Sums of squares for a spin-½ chain of period two with XZZ, ZX and Z terms

Each cell n ∈ ℤ has two spins ½, with Pauli matrices (Xₙ, Yₙ, Zₙ) and (X′ₙ, Y′ₙ, Z′ₙ), and

H = Σₙ [XₙZ′ₙZₙ₊₁ + 0.5 Z′ₙXₙ₊₁ + Zₙ].

Bound the ground-state energy per cell, e, by writing H as a constant plus squares.

Bounds are rounded outwards (lower ones down, upper ones up), but values after ≈ are rounded to the nearest. Gaps come from the printed numbers.

Term by term, e ≥ −2.5. Anticommuting terms do better, with a term shared among its translates where that helps: (0.5Z′₁X₂ + Z₂)² = 1.25 and (0.5X₁Z′₁Z₂ + 0.5X₂Z′₂Z₃)² = 0.5, so e ≥ −√1.25 − √0.5 ≥ −1.826.

A square A†A has a nonnegative mean, and a Pauli string's lies in [−1, 1]. Write ≃ for equality once summed over translates.
A = 7 + 4Z₁ + 6X₁Z′₁Z₂ has A†A = 101 + 56Z₁ + 84X₁Z′₁Z₂.
B = 7 + 4Z₂ + 6Z′₁X₂ has B†B = 101 + 56Z₂ + 84Z′₁X₂ ≃ 101 + 56Z₁ + 84Z′₁X₂.
The summand of H is then ≃ (1/84) A†A + (1/168) B†B − 101/56, so e ≥ −101/56 ≈ −1.8036.

A better choice:
C = 6 + 5iY₁Z′₁ + 8iX₁Y₂ + 11X₁Z′₁Z₂ has C†C = 246 + 176Z′₁X₂ − 110Z₁Z₂ + 132X₁Z′₁Z₂.
D = 9 + 9Z₂ + 4iY₁Z′₁ − 2X₂Z′₂ + 5Z₁Z₂ + 2X₁Z′₁Z₂ + 4X₂Z′₂Z₃ has D†D = 227 + 90Z₁ + 162Z₂ − 16Z₃ + 36X₁Z′₁ − 36X₂Z′₂ + 74Z₁Z₂ + 76X₁Z′₁Z₂ + 72X₂Z′₂Z₃ ≃ 227 + 236Z₁ + 74Z₁Z₂ + 148X₁Z′₁Z₂.
The summand of H is then ≃ 0.00284 C†C + 0.00422 D†D − 1.65658 + 0.00408 Z₁ + 0.00016 Z′₁X₂ + 0.00012 Z₁Z₂ + 0.00056 X₁Z′₁Z₂, so e ≥ −1.65658 − 0.00408 − 0.00016 − 0.00012 − 0.00056 = −1.6615.

Matrix-product states of bond dimension χ give e ≤ −1.618897 (χ = 2) and −1.618915 (χ = 4 to 32). From its unrounded means, the best has ⟨C†C⟩ = 6.96 and ⟨D†D⟩ = 5.05. With their weights these contribute 0.0198 + 0.0213 = 0.0411 to its excess of about 0.0426 over −1.6615, and the leftover strings the rest. The best product state found has −1.581057, which puts the correlation energy at about 0.037858. Gaps to −1.618915 below are fractions of that.

A semidefinite program finds the best squares built from all strings, of limited length, in a window of sites (ordered 1, 1′, 2, …), with leftover terms of H bounded by their size:

most factors | most sites spanned | window | strings | e ≥ | gap | time
1 | 1 | 4 | 13 | −2.119 | 13× | 0.02 s
1 | 1 | 12 | 37 | −2.119 | 13× | 0.03 s
2 | 2 | 4 | 40 | −1.687 | 180% | 0.04 s
2 | 2 | 10 | 112 | −1.640 | 56% | 0.07 s
2 | 3 | 6 | 100 | −1.6247 | 15% | 0.07 s
3 | 3 | 4 | 112 | −1.687 | 180% | 0.04 s
3 | 3 | 6 | 208 | −1.6246 | 15% | 0.1 s
2 | 3 | 10 | 184 | −1.61937 | 1.2% | 0.2 s
3 | 3 | 8 | 304 | −1.61986 | 2.5% | 0.2 s
3 | 3 | 12 | 496 | −1.618966 | 0.13% | 1 s
3 | 4 | 6 | 397 | −1.6246 | 15% | 0.3 s
4 | 4 | 6 | 640 | −1.6246 | 15% | 0.6 s
4 | 4 | 8 | 1024 | −1.61986 | 2.5% | 2 s

So −1.618966 ≤ e ≤ −1.618915. The lower bound comes from the row (3, 3, 12), by a separate certificate that is not printed. The row (2, 3, 10) falls from −1.61937 to −1.6206 when the squares may not use Zₙ anywhere, −1.6206 without XₙZ′ₙ, −1.6203 without YₙZ′ₙ, −1.61975 without Z′ₙXₙ₊₁, −1.61972 without Z′ₙYₙ₊₁, −1.61945 without Yₙ, −1.61944 without Z′ₙZₙ₊₁ and −1.61944 without Xₙ. Other strings, which it uses no more than these, were not tested.

uncertified mean | best row's optimum | trial state
XₙZ′ₙZₙ₊₁ | −0.554 | −0.553
Z′ₙXₙ₊₁ | −0.614 | −0.614
Zₙ | −0.758 | −0.759
ZₙZₙ₊₁ | 0.527 | 0.527